Width of the first band of the optical superlattice −0.8 cos 2x − 0.8 cos 4x + 1.5 cos 6x

An atom on the infinite line has H = −d²/dx² + V with V = −0.8 cos 2x − 0.8 cos 4x + 1.5 cos 6x, of period π, in recoil units. Bound the width of band 1, counting the lowest as 1.

Bounds are rounded outwards (lower ones down, upper ones up). Percentages, and bounds on the width for this V, come from the printed numbers.

V is even, so by Floquet theory gap n lies between the levels aₙ and bₙ that grow out of cos nx and sin nx. Band 1 runs from a₀ to min(a₁, b₁), and bounding all three as below shows that these are a₀ and a₁. Subdividing the period proves V ≥ v = −1.68, against −3.1 from the amplitudes alone.

a₀ is the lowest level among 1, cos 2x, cos 4x, …, where
V × 1 = −0.8 cos 2x − 0.8 cos 4x + 1.5 cos 6x
V cos 2x = −0.4 − 0.4 cos 2x + 0.35 cos 4x − 0.4 cos 6x + 0.75 cos 8x
V cos 4x = −0.4 + 0.35 cos 2x − 0.4 cos 6x − 0.4 cos 8x + 0.75 cos 10x
Twice the mean of f(H − E)g, for f and g up to cos 4x, is the matrix

  [−2E, −0.8, −0.8]
  [−0.8, 3.6 − E, 0.35]
  [−0.8, 0.35, 16 − E]

At E = −0.102 its pivots in Gaussian elimination (exact in sign) are 0.204, 0.565 and −0.792. As one is negative, min–max gives a₀ < −0.102. On the omitted waves H − E ≥ q² + v − E, where q ≥ 6 is the wave number. So the Schur complement is at least the matrix minus Σ uuᵀ/(q² + v − E), with u each wave's column of couplings. For the lower bound take E = −0.131:

omitted | u | denominator
cos 6x | (1.5, −0.4, −0.4) | 36 − 1.68 + 0.131 = 34.451
cos 8x | (0, 0.75, −0.4) | 64 − 1.68 + 0.131 = 62.451
cos 10x | (0, 0, 0.75) | 100 − 1.68 + 0.131 = 98.451

The entries that change are
(1, 1): 0.262 − 2.25/34.451 ≈ 0.1967
(1, 2): −0.8 + 0.6/34.451 ≈ −0.7826
(1, 3): −0.8 + 0.6/34.451 ≈ −0.7826
(2, 2): 3.731 − 0.16/34.451 − 0.5625/62.451 ≈ 3.7173
(2, 3): 0.35 − 0.16/34.451 + 0.3/62.451 ≈ 0.3502
(3, 3): 16.131 − 0.16/34.451 − 0.16/62.451 − 0.5625/98.451 ≈ 16.1181

The pivots become 0.197, 0.604 and 0.352. As none is negative, a₀ ≥ −0.131.

a₁ is the lowest level among cos x, cos 3x, cos 5x, …, where
V cos x = −0.4 cos x − 0.8 cos 3x + 0.35 cos 5x + 0.75 cos 7x
V cos 3x = −0.8 cos x + 0.75 cos 3x − 0.4 cos 5x − 0.4 cos 7x + 0.75 cos 9x
V cos 5x = 0.35 cos x − 0.4 cos 3x − 0.4 cos 7x − 0.4 cos 9x + 0.75 cos 11x
Up to cos 5x the matrix is

  [0.6 − E, −0.8, 0.35]
  [−0.8, 9.75 − E, −0.4]
  [0.35, −0.4, 25 − E]

At E = 0.527 its pivots are 0.0730, 0.456 and −3.10. As one is negative, a₁ < 0.527. For the lower bound take E = 0.515:

omitted | u | denominator
cos 7x | (0.75, −0.4, −0.4) | 49 − 1.68 − 0.515 = 46.805
cos 9x | (0, 0.75, −0.4) | 81 − 1.68 − 0.515 = 78.805
cos 11x | (0, 0, 0.75) | 121 − 1.68 − 0.515 = 118.805

The entries that change are
(1, 1): 0.085 − 0.5625/46.805 ≈ 0.072982
(1, 2): −0.8 + 0.3/46.805 ≈ −0.793590
(1, 3): 0.35 + 0.3/46.805 ≈ 0.356410
(2, 2): 9.235 − 0.16/46.805 − 0.5625/78.805 ≈ 9.224444
(2, 3): −0.4 − 0.16/46.805 + 0.3/78.805 ≈ −0.399612
(3, 3): 24.485 − 0.16/46.805 − 0.16/78.805 − 0.5625/118.805 ≈ 24.474817

The pivots become 0.0730, 0.595 and 2.43. As none is negative, a₁ ≥ 0.515.

So 0.617 ≤ a₁ − a₀ ≤ 0.658. With other numbers of waves in each sector:

waves | a₀ | a₁ | uncertainty/width | time
1 | [−0.19, 0.01] | [0.48, 0.61] | 51% | 2 ms
2 | [−0.134, −0.086] | [0.515, 0.531] | 9.9% | 2 ms
3 | [−0.131, −0.102] | [0.515, 0.527] | 6.4% | 2 ms
4 | [−0.12942, −0.12921] | [0.515835, 0.515909] | 0.044% | 2 ms
5 | [−0.129406, −0.129390] | [0.51583738, 0.51583818] | 0.0026% | 2 ms
6 | [−0.1294057, −0.1294029] | [0.51583738, 0.51583808] | 0.00054% | 2 ms

The width therefore lies in [0.64524028, 0.64524378], about 65% of the free value 1 − 0.

A band's Wannier function is centred on x = 0 if its two edges have the same parity, and on π/2 otherwise (Kohn, Zak). Certified with up to 24 waves, and rounded outwards:

band | bottom | top | centre
1 | a₀ ≥ −0.13 | a₁ ≤ 0.52 | 0
2 | b₁ ≥ 1.33 | a₂ ≤ 3.66 | π/2
3 | b₂ ≥ 4.27 | b₃ ≤ 8.23 | 0

Changing one amplitude:

amplitude of cos 6x | width of band 1
−1.5 | [0.602, 0.603]
0 | [0.627, 0.628]
0.75 | [0.637, 0.638]
1.5 | [0.645, 0.646]
3 | [0.655, 0.656]
4.5 | [0.659, 0.660]